Ground-state bootstrap of a star of quartic oscillators

On the whole of ℝ⁴, with ħ = 1, H = ½(p_x² + p_y² + p_z² + p_w²) + V and
  V = 0.5(x² + y² + z² + w²) + 0.25(x⁴ + y⁴ + z⁴ + w⁴) + 0.5(x − z)² + 2(x²w² + x²y²).
Bound the ground energy E₀ on both sides.

Bounds, including derived ones, are rounded outwards (lower ones down, upper ones up). Widths, growth factors and percentages come from the printed numbers, and keep two significant digits.

Expanded, V = 0.25x⁴ + 2x²y² + 2x²w² + 0.25y⁴ + 0.25z⁴ + 0.25w⁴ + x² − xz + 0.5y² + z² + 0.5w². The ground state is invariant under w → −w, y → −y, (x, z) → (−x, −z) and (y, w) → (w, y). The partial derivatives of V are
  V_x = x³ + 4xy² + 4xw² + 2x − z
  V_y = 4x²y + y³ + y
  V_z = z³ − x + 2z
  V_w = 4x²w + w³ + w
Stationarity, ⟨[H, O]⟩ = 0, gives
  O = xp_x: ⟨p_x²⟩ = ⟨x⁴⟩ + 4⟨x²y²⟩ + 4⟨x²w²⟩ + 2⟨x²⟩ − ⟨xz⟩
  O = yp_y: ⟨p_y²⟩ = 4⟨x²y²⟩ + ⟨y⁴⟩ + ⟨y²⟩
  O = zp_z: ⟨p_z²⟩ = ⟨z⁴⟩ − ⟨xz⟩ + 2⟨z²⟩
  O = xp_z − zp_x: −⟨x³z⟩ − 4⟨xy²z⟩ + ⟨xz³⟩ − 4⟨xzw²⟩ − ⟨x²⟩ + ⟨z²⟩ = 0
So E₀ = ⟨ε⟩, with ε = 0.75x⁴ + 6x²y² + 6x²w² + 0.75y⁴ + 0.75z⁴ + 0.75w⁴ + 2x² − 2xz + y² + 2z² + w².

Every state has ⟨O†O⟩ ≥ 0, and the ground state also has ⟨O†[H, O]⟩ ≥ 0, as O cannot lower its energy. For O = ∂_x + W, with a polynomial W, these are ⟨P⟩ ≥ 0 and ⟨N⟩ ≥ 0, where
  P = xV_x + W² − W_x, N = ½V_xx − 2WV_x + 0.5|∇W|², and likewise in the other variables.

From below:
  O = ∂_x + 1.7x − 0.3z: P₁ = x⁴ + 4x²y² + 4x²w² + 4.89x² − 2.02xz + 0.09z² − 1.7
  O = ∂_y + 1.3y: P₂ = 4x²y² + y⁴ + 2.69y² − 1.3
  O = ∂_z − 0.3x + 1.5z: P₃ = z⁴ + 0.09x² − 1.9xz + 4.25z² − 1.5
  O = ∂_w + 1.3w: P₄ = 4x²w² + w⁴ + 2.69w² − 1.3
  ε − 0.5P₁ − 0.5P₂ − 0.5P₃ − 0.5P₄ = 0.25x⁴ + 2x²y² + 2x²w² + 0.25y⁴ + 0.25z⁴ + 0.25w⁴ − 0.49x² − 0.04xz − 0.345y² − 0.17z² − 0.345w² + 2.9
This equals 2.59 + 1.66x²y² + 1.66x²w² + vᵀGv, where the positive pivots of G's Gaussian elimination show that it is a sum of squares:
  v = (w², z², y², xz, x², 1), G = [0.25, 0, 0, 0, 0.17, −0.1725; 0, 0.25, 0, 0, −0.0175, −0.085; 0, 0, 0.25, 0, 0.17, −0.1725; 0, 0, 0, 0.035, 0, −0.02; 0.17, −0.0175, 0.17, 0, 0.25, −0.245; −0.1725, −0.085, −0.1725, −0.02, −0.245, 0.31], pivots ≈ 0.25, 0.25, 0.25, 0.035, 0.018, 0.016
Hence E₀ ≥ 2.59.

From above:
  O = ∂_x + 2.8x + 0.1z: N₅ = −5.6x⁴ − 0.2x³z − 22.4x²y² − 22.4x²w² − 0.8xy²z − 0.8xzw² − 9.7x² + 5.2xz + 2y² + 0.2z² + 2w² + 4.925
  O = ∂_y + 2.2y: N₆ = −17.6x²y² − 4.4y⁴ + 2x² − 2.9y² + 2.92
  O = ∂_z + 0.1x + 1.8z: N₇ = −0.2xz³ − 3.6z⁴ + 0.2x² + 3.2xz − 5.7z² + 2.625
  O = ∂_w + 2.2w: N₈ = −17.6x²w² − 4.4w⁴ + 2x² − 2.9w² + 2.92
  −ε − 0.21N₅ − 0.26N₆ − 0.31N₇ − 0.26N₈ = 0.426x⁴ + 0.042x³z + 3.28x²y² + 3.28x²w² + 0.168xy²z + 0.062xz³ + 0.168xzw² + 0.394y⁴ + 0.366z⁴ + 0.394w⁴ − 1.065x² − 0.084xz − 0.666y² − 0.275z² − 0.666w² − 3.3664
This equals −4.13 + 2.8x²y² + Σ vᵀGv:
  v = (w², z², y², xz, x², 1), G = [0.394, −0.065, 0, −0.046, 0.29, −0.333; −0.065, 0.366, 0, 0.031, −0.02, −0.1375; 0, 0, 0.394, 0.084, 0.24, −0.333; −0.046, 0.031, 0.084, 0.04, 0.021, −0.042; 0.29, −0.02, 0.24, 0.021, 0.426, −0.5325; −0.333, −0.1375, −0.333, −0.042, −0.5325, 0.7636], pivots ≈ 0.39, 0.36, 0.39, 0.015, 0.064, 0.020
  v = (zw, xw), G = [0.13, 0.13; 0.13, 2.7], pivots ≈ 0.13, 2.6
Hence E₀ ≤ 4.13.

Give weight 1 to x, y, z and w and weight 2 to each momentum. Both conditions, for all O up to a total weight, and stationarity, for products of two such O, form a semidefinite program in the moments. Its least and greatest ⟨H⟩ bound E₀, and its duals are checked exactly. The width between the bounds is relative to the zero-point energy, E₀ − min V ≈ 3.10.

constraints | free moments | lower | upper | width | seconds
⟨V⟩ with position moments only | 14 | 0 | none | — | 0.05
weight 2, without ⟨O†[H, O]⟩ ≥ 0 | 13 | 2.63 | none | — | 0.09
weight 2 (19 operators) | 13 | 2.63 | 3.99 | 0.44 | 0.1
weight 3 (55 operators) | 38 | 3.1014 | 3.1352 | 0.011 | 0.3
weight 4 (140 operators) | 88 | 3.103863 | 3.10419 | 1.1×10⁻⁴ | 2
weight 5 (316 operators) | 197 | 3.10388041 | 3.10388098 | 1.8×10⁻⁷ | 23

Trial states give E₀ ≤ 3.136 (Hartree product) and E₀ ≤ 3.10388051 (15 oscillator states a variable). The bootstrap's upper bound passes the first at weight 3.

With constraints left out at weight 4, each bound's distance from the opposite end of the best interval, [3.10388041, 3.10388051], grows by the factor in brackets:

restriction | lower | upper
momenta appear in no product | 3.0964 (×430) | 3.74 (×2100)
no product of two momenta | 3.10373 (×8.6) | 3.10424 (×1.2)
⟨O†[H, O]⟩ ≥ 0 only to weight 3, stationarity kept | 3.1014 (×140) | 3.136 (×100)
no O of weight 4 acts on y or w | 3.1021 (×100) | 3.127 (×75)
no O of weight 4 acts on z | 3.10373 (×8.6) | 3.1066 (×8.8)

The same constraints bound other means. The further columns are uncertified.

mean of | certified at weight 4 | a loose optimum at weight 2, without ⟨O†[H, O]⟩ ≥ 0 | Hartree product state
x² | [0.23349, 0.23378] | 0.3130 | 0.22
y² | [0.30443, 0.30467] | 0.39 | 0.30
z² | [0.30451, 0.30458] | 0.35 | 0.30
x²y² | [0.06386, 0.06400] | 0 within 10⁻⁴ | 0.067
z²w² | [0.09242, 0.09256] | 0.14 | 0.089
y²w² | [0.09340, 0.09380] | 0.24 | 0.091
x⁴ | [0.16225, 0.16258] | 0.2721 | 0.15
p_x² | [1.10461, 1.10502] | 0.83 | 1.13

The loose optimum has ⟨x⁴⟩/⟨x²⟩² = 2.78, while the true ratio is in [2.968, 2.983]. A Gaussian with variances 0.22, 0.3, 0.29 and 0.3 gives E₀ ≤ 3.1410, above the best upper bound by 1.2% of the zero-point energy. The harmonic approximation min V + ½Σω, with min V ≈ 0 and ω ≈ 1, 1, 1, 1.73, gives 2.365, which is provably too low.